CH₃⁸⁺ as a flat trigonal pyramid: a lower bound from the local energy, built term by term

An electron moves around these fixed nuclei, with positions (x, y, z) in bohr:
  1: charge 6 at (0, 0, 0.001)
  2: charge 1 at (0.184, 0, −0.079)
  3: charge 1 at (−0.092, 0.159, −0.079)
  4: charge 1 at (−0.092, −0.159, −0.079)
E is the ground-state energy. In atomic units, without the constant repulsion between the nuclei, H = −∇²/2 + V, where V is the sum over the nuclei of −(charge)/(distance from the nucleus). Write Δ for ∇².
A variational calculation with many Gaussians gives E ≈ −30.574 (computed). The task is to prove a lower bound without a basis set.

Terms that are alike share a coefficient, and are written as sums:
  Σ is over all the nuclei
  Σ_A is over nucleus 1
  Σ_B is over nuclei 2, 3 and 4
  Σ_K is over the pairs (1, 2), (1, 3) and (1, 4), 0.20 apart
Inside a sum, a is the electron's distance from the first nucleus and b from the second. So |∇a| = 1 and Δa = 2/a, and c = ∇a·∇b is the cosine of the angle between the directions to the two nuclei. Also r² = x² + y² + z².

The local energy of φ = exp(−S) is
  W = Hφ/φ = V + ΔS/2 − |∇S|²/2.
For any state ψ, integration by parts gives ⟨ψ|H − W|ψ⟩ = ∫|∇ψ − ψ∇φ/φ|²/2 ≥ 0, so E ≥ inf W (Barta's inequality). Here S must be finite inside the region. It may have cusps, but no kink across a surface, which would add a delta function to W. W is concave in the coefficients of S, so optimizing them is a convex problem with one constraint for each configuration, and only a few constraints are active. Adding a multiple of f to S changes W at the rate Δf/2 − ∇S·∇f. It can raise the best bound by at most its coefficient times the sum of these rates, weighted by the active constraints' Lagrange multipliers. Limits are for ε → 0⁺. Where W diverges, the constraint is that its leading coefficient is not negative, and the rates are those of that coefficient. The rates use the printed coefficients. Multipliers and optimized values are only computed. The multipliers add up to 1, apart from those where W diverges, and negligible ones are left out. “Proved” means that W ≥ the bound was verified for all configurations by interval arithmetic on boxes, with 1/r as a coordinate far away, and with each pole bounded through its coefficient. Proved bounds are rounded down, and the gaps and their percentages come from the bounds and E as printed.

Start with S = α Σ_A(a) + β Σ_B(a), a product of orbitals on all the nuclei. W's poles at the nuclei must not be negative, so α ≥ 6 and β ≥ 1. But far away all the ∇a are parallel, so |∇S|² tends to at least 81, and the best bound is only −81/2. S needs each cusp only near its own nucleus.

Each new term comes from a scan of simple ones, with additive constants sized from the variational calculation. Every candidate in turn is added, with all the coefficients roughly optimized, and one is picked by how close its bound comes to the computed E, with a penalty for a long formula. The other candidates shown are sampled afterwards, favouring those that gain, but leaving out any that beat it or nearly tie. Pairs of the candidates shown are tried too, though some may be skipped. A pair is kept only if it looks clearly better than those tried that include the term picked and have no tiny coefficient. The search also tries dropping a term that it added earlier, or changing any additive constant in it. These tries are reported only when they are adopted.

Round 1. About 140 candidates are tried for a term γf, including these:
  f = √(0.03 + r²), Δf = 3/√(0.03 + r²) − r²/((0.03 + r²)√(0.03 + r²)).
  f = Σ_K((a − b)²/(a + b)²), Δf = Σ_K(4(a − b)/(a(a + b)²) − 4(a − b)/(b(a + b)²) + 4(1 − c)/(a + b)² − 4(a − b)²/(a(a + b)³) − 4(a − b)²/(b(a + b)³) + 12(1 + c)(a − b)²/(a + b)⁴).
  f = ln(10 Σ_A(exp(−5a)) + Σ_B(exp(−5a))).
  f = ln(5 Σ_A(exp(−3a)) + Σ_B(exp(−3a))).
With all the coefficients optimized again:
  f | best γ | bound
  √(0.03 + r²) | −0.86 | −35.3
  Σ_K((a − b)²/(a + b)²) | −0.060 | −34.9
  ln(10 Σ_A(exp(−5a)) + Σ_B(exp(−5a))) | −0.77 | −31.1
  ln(5 Σ_A(exp(−3a)) + Σ_B(exp(−3a))) | −1.5 | −31.4
Keep ln(10 Σ_A(exp(−5a)) + Σ_B(exp(−5a))), so that S = α Σ_A(a) + β Σ_B(a) + γ ln(10 Σ_A(exp(−5a)) + Σ_B(exp(−5a))).
With γ = −0.77, β = 0.3 and α = 2.64, E ≥ −31.17 is proved, which leaves a gap of 0.60 to the computed E.
At the optimum, the active constraints are:
  (1) (−0.175, 0.062, −0.068), 0.13 from nucleus 3: multiplier 0.49
  (2) (0, 0, 0.11), 0.11 from nucleus 1: multiplier 0.4
  (3) (−0.1, 0.16, 0.02), 0.099 from nucleus 3: multiplier 0.11

Round 2. About 120 candidates are tried for a term δf, including these:
  f = z/(0.01 + r²), Δf = 8r²z/(0.01 + r²)³ − 10z/(0.01 + r²)².
  f = 1/Σ(a), for which, with m for the sum, ∇m = Σ((1)∇a), Δm = Σ(2/a) and Δf = 2|∇m|²/m³ − Δm/m².
  f = ln(Σ(a)), for which, with m for the sum, ∇m = Σ((1)∇a), Δm = Σ(2/a) and Δf = Δm/m − |∇m|²/m².
  f = ln(Σ(1/(0.3 + a))), for which, with m for the sum, ∇m = Σ((−1/(0.3 + a)²)∇a), Δm = Σ(2/(0.3 + a)³ − 2/(a(0.3 + a)²)) and Δf = Δm/m − |∇m|²/m².
  f = Σ_B(1/(0.1 + a²)), Δf = Σ_B(8a²/(0.1 + a²)³ − 6/(0.1 + a²)²).
  f = Σ_K((a − b)³), Δf = Σ_K(−6a²/b + 30a + 6b²/a − 30b − 12ac + 12bc).
  f = Σ_K((a − b)²), Δf = Σ_K(12 − 4a/b − 4b/a − 4c).
With all the coefficients optimized again:
  f | rates at (1), (2), (3) | weighted sum | best δ | bound
  z/(0.01 + r²) | 16, −600, −29 | −240 | −0.0011 | −30.99
  1/Σ(a) | 10, 15, 10 | 12 | 0.036 | −30.76
  ln(Σ(a)) | −4.2, −7.8, −4.4 | −5.7 | −0.090 | −30.71
  ln(Σ(1/(0.3 + a))) | 0.87, 2.5, −1.1 | 1.3 | 0.24 | −31.00
  Σ_B(1/(0.1 + a²)) | −54, 130, −52 | 20 | 0.0052 | −31.11
  Σ_K((a − b)³) | 0.16, −0.057, 0.18 | 0.075 | no gain (meaning under about 1% of what is left to gain)
  Σ_K((a − b)²) | 0.923, −1.45, −0.358 | −0.17 | −0.089 | −31.14
Keep ln(Σ(a)), so that S = α Σ_A(a) + β Σ_B(a) + γ ln(10 Σ_A(exp(−5a)) + Σ_B(exp(−5a))) + δ ln(Σ(a)).
With δ = −0.09, γ = −0.74, β = 0.408 and α = 2.824, E ≥ −30.715 is proved, which leaves a gap of 0.14.
At the optimum, the active constraints are:
  (1) (−0.14, 0.24, 0.08), 0.18 from nucleus 3: multiplier 0.53
  (2) (−0.04, 0.08, −0.11), 0.10 from nucleus 3: multiplier 0.33
  (3) (0, 0, 0.06), 0.059 from nucleus 1: multiplier 0.14

Round 3. About 110 candidates are tried for a term ηf, including these:
  f = z²/(0.01 + r²), Δf = 2/(0.01 + r²) − 14z²/(0.01 + r²)² + 8r²z²/(0.01 + r²)³.
  f = z²/(0.03 + r²)², Δf = 2/(0.03 + r²)² − 28z²/(0.03 + r²)³ + 24r²z²/(0.03 + r²)⁴.
  f = Σ_K(1/(a² + b²)), Δf = Σ_K(−12/(a² + b²)² + 8a²/(a² + b²)³ + 8b²/(a² + b²)³ + 16abc/(a² + b²)³).
  f = ln(0.01 + r²), Δf = 6/(0.01 + r²) − 4r²/(0.01 + r²)².
  f = Σ_B(1/(0.1 + a²)).
One more from the sample is left out, because its weighted sum of rates is unreliable.
With all the coefficients optimized again:
  f | rates at (1), (2), (3) | weighted sum | best η | bound
  z²/(0.01 + r²) | 6.7, −37, −86 | −21 | −0.0024 | −30.694
  z²/(0.03 + r²)² | 59, −580, −890 | −280 | −0.00020 | −30.688
  Σ_K(1/(a² + b²)) | 810, −1100, 1700 | 300 | 0.0000088 | −30.712
  ln(0.01 + r²) | −31.4, −0.934, 122 | 0.13 | no gain
  Σ_B(1/(0.1 + a²)) | 137, −243, 34.1 | −2.8 | no gain
Keep z²/(0.03 + r²)², so that S = α Σ_A(a) + β Σ_B(a) + γ ln(10 Σ_A(exp(−5a)) + Σ_B(exp(−5a))) + δ ln(Σ(a)) + ηz²/(0.03 + r²)².
With η = −0.0002, δ = −0.09, γ = −0.76, β = 0.4 and α = 2.738, E ≥ −30.69 is proved, which leaves a gap of 0.12.
At the optimum, the active constraints are:
  (1) (−0.12, 0.21, 0.09), 0.18 from nucleus 3: multiplier 0.62
  (2) (−0.06, 0.08, −0.09), 0.086 from nucleus 3: multiplier 0.21
  (3) (−0.119, 0.031, −0.054), 0.13 from nuclei 1 and 3: multiplier 0.11
  (4) (0, 0, 0.03), 0.029 from nucleus 1: multiplier 0.06

Round 4. About 110 candidates are tried for a term ζf, including these:
  f = Σ_B(ln(0.03 + a²)), Δf = Σ_B(6/(0.03 + a²) − 4a²/(0.03 + a²)²).
  f = ln(Σ(exp(−6a))), for which, with m for the sum, ∇m = Σ((−6 exp(−6a))∇a), Δm = Σ((36 − 12/a) exp(−6a)) and Δf = Δm/m − |∇m|²/m².
  f = ln(Σ(exp(−8a))), for which, with m for the sum, ∇m = Σ((−8 exp(−8a))∇a), Δm = Σ((64 − 16/a) exp(−8a)) and Δf = Δm/m − |∇m|²/m².
  f = Σ_B(ln(0.01 + a²)), Δf = Σ_B(6/(0.01 + a²) − 4a²/(0.01 + a²)²).
  f = Σ_K((a − b)²/(a + b)²).
With all the coefficients optimized again:
  f | rates at (1), (2), (3), (4) | weighted sum | best ζ | bound
  Σ_B(ln(0.03 + a²)) | −38.3, 84.9, 52.1, 14.0 | 0.65 | no gain
  ln(Σ(exp(−6a))) | 13.4, −23.9, −7.78, −80.3 | −2.4 | −0.018 | −30.666
  ln(Σ(exp(−8a))) | 17, −31, −5.9, −130 | −4.4 | −0.0078 | −30.669
  Σ_B(ln(0.01 + a²)) | −55.6, 147, 60.6, −4.29 | 2.8 | 0.0026 | −30.684
  Σ_K((a − b)²/(a + b)²) | 7.2, 51, 52, −600 | −15 | −0.00029 | −30.687
Keep ln(Σ(exp(−6a))), so that S = α Σ_A(a) + β Σ_B(a) + γ ln(10 Σ_A(exp(−5a)) + Σ_B(exp(−5a))) + δ ln(Σ(a)) + ηz²/(0.03 + r²)² + ζ ln(Σ(exp(−6a))).
With ζ = −0.02, η = −0.0002, δ = −0.093, γ = −0.66, β = 0.4 and α = 3.13, E ≥ −30.67 is proved, which leaves a gap of 0.096.
At the optimum, the active constraints are:
  (1) (−0.28, 0, −0.01), 0.26 from nuclei 3 and 4: multiplier 0.57
  (2) (−0.058, 0.091, −0.103), 0.080 from nucleus 3: multiplier 0.22
  (3) (−0.14, 0, −0.07), 0.16 from nucleus 1: multiplier 0.14
  (4) (0, 0, 0.03), 0.029 from nucleus 1: multiplier 0.07

Round 5. About 80 candidates are tried for a term κf, including these:
  f = ln(0.1 + r²), Δf = 6/(0.1 + r²) − 4r²/(0.1 + r²)².
  f = Σ_K(ln(a + b)), Δf = Σ_K(2/(a(a + b)) + 2/(b(a + b)) − 2(1 + c)/(a + b)²).
  f = Σ_A(1/(0.1 + a²)), Δf = Σ_A(8a²/(0.1 + a²)³ − 6/(0.1 + a²)²).
  f = Σ_K((a − b)⁴), Δf = Σ_K(8(a − b)³/a − 8(a − b)³/b + 24(1 − c)(a − b)²).
  f = ln(Σ(1/(0.1 + a))), for which, with m for the sum, ∇m = Σ((−1/(0.1 + a)²)∇a), Δm = Σ(2/(0.1 + a)³ − 2/(a(0.1 + a)²)) and Δf = Δm/m − |∇m|²/m².
  f = Σ_K(ln(0.1 + (a − b)²)), Δf = Σ_K(4(a − b)/(a(0.1 + (a − b)²)) − 4(a − b)/(b(0.1 + (a − b)²)) + 4(1 − c)/(0.1 + (a − b)²) + 8(a − b)²(c − 1)/(0.1 + (a − b)²)²).
  f = Σ_A(1/(0.03 + a²)), Δf = Σ_A(8a²/(0.03 + a²)³ − 6/(0.03 + a²)²).
With all the coefficients optimized again:
  f | rates at (1), (2), (3), (4) | weighted sum | best κ | bound
  ln(0.1 + r²) | −10.4, 7.20, 4.94, 25.6 | −1.9 | −0.018 | −30.653
  Σ_K(ln(a + b)) | −45.0, 45.2, −9.65, 284 | 2.8 | no gain
  Σ_A(1/(0.1 + a²)) | 86, −34, −14, −250 | 22 | 0.00095 | −30.659
  Σ_K((a − b)⁴) | −0.027, 0.16, −0.0084, −1.4 | −0.079 | −0.38 | −30.649
  ln(Σ(1/(0.1 + a))) | 10.5, −14.7, 2.85, −76.1 | −2.2 | −0.0012 | −30.665
  Σ_K(ln(0.1 + (a − b)²)) | 5.0, 15, 26, −210 | −4.9 | −0.00086 | −30.663
  Σ_A(1/(0.03 + a²)) | 330, 170, 270, −2600 | 81 | 0.00011 | −30.662
Keep Σ_K((a − b)⁴), so that S = α Σ_A(a) + β Σ_B(a) + γ ln(10 Σ_A(exp(−5a)) + Σ_B(exp(−5a))) + δ ln(Σ(a)) + ηz²/(0.03 + r²)² + ζ ln(Σ(exp(−6a))) + κ Σ_K((a − b)⁴).
With κ = −0.4, ζ = −0.027, η = −0.00022, δ = −0.092, γ = −0.63, β = 0.4014 and α = 3.226, E ≥ −30.651 is proved, which leaves a gap of 0.077.

So far, S = 3.226 Σ_A(a) + 0.4014 Σ_B(a) − 0.63 ln(10 Σ_A(exp(−5a)) + Σ_B(exp(−5a))) − 0.092 ln(Σ(a)) − 0.00022z²/(0.03 + r²)² − 0.027 ln(Σ(exp(−6a))) − 0.4 Σ_K((a − b)⁴)
gives E ≥ −30.651. The gap is 0.25% of the binding energy, −E.

The search went further. Those steps are left out, as each gained little or was not proved, but they did lead to a better bound. The best one proved is E ≥ −30.644, which leaves a gap of 0.070, and comes from
  S = 3.402 Σ_A(a) + 0.4067 Σ_B(a) − 0.582 ln(10 Σ_A(exp(−5a)) + Σ_B(exp(−5a))) − 0.093 ln(Σ(a)) − 0.00022z²/(0.03 + r²)² − 0.035 ln(Σ(exp(−6a))) − 0.4 Σ_K((a − b)⁴) − 0.00002 Σ_A(1/(0.01 + a²)).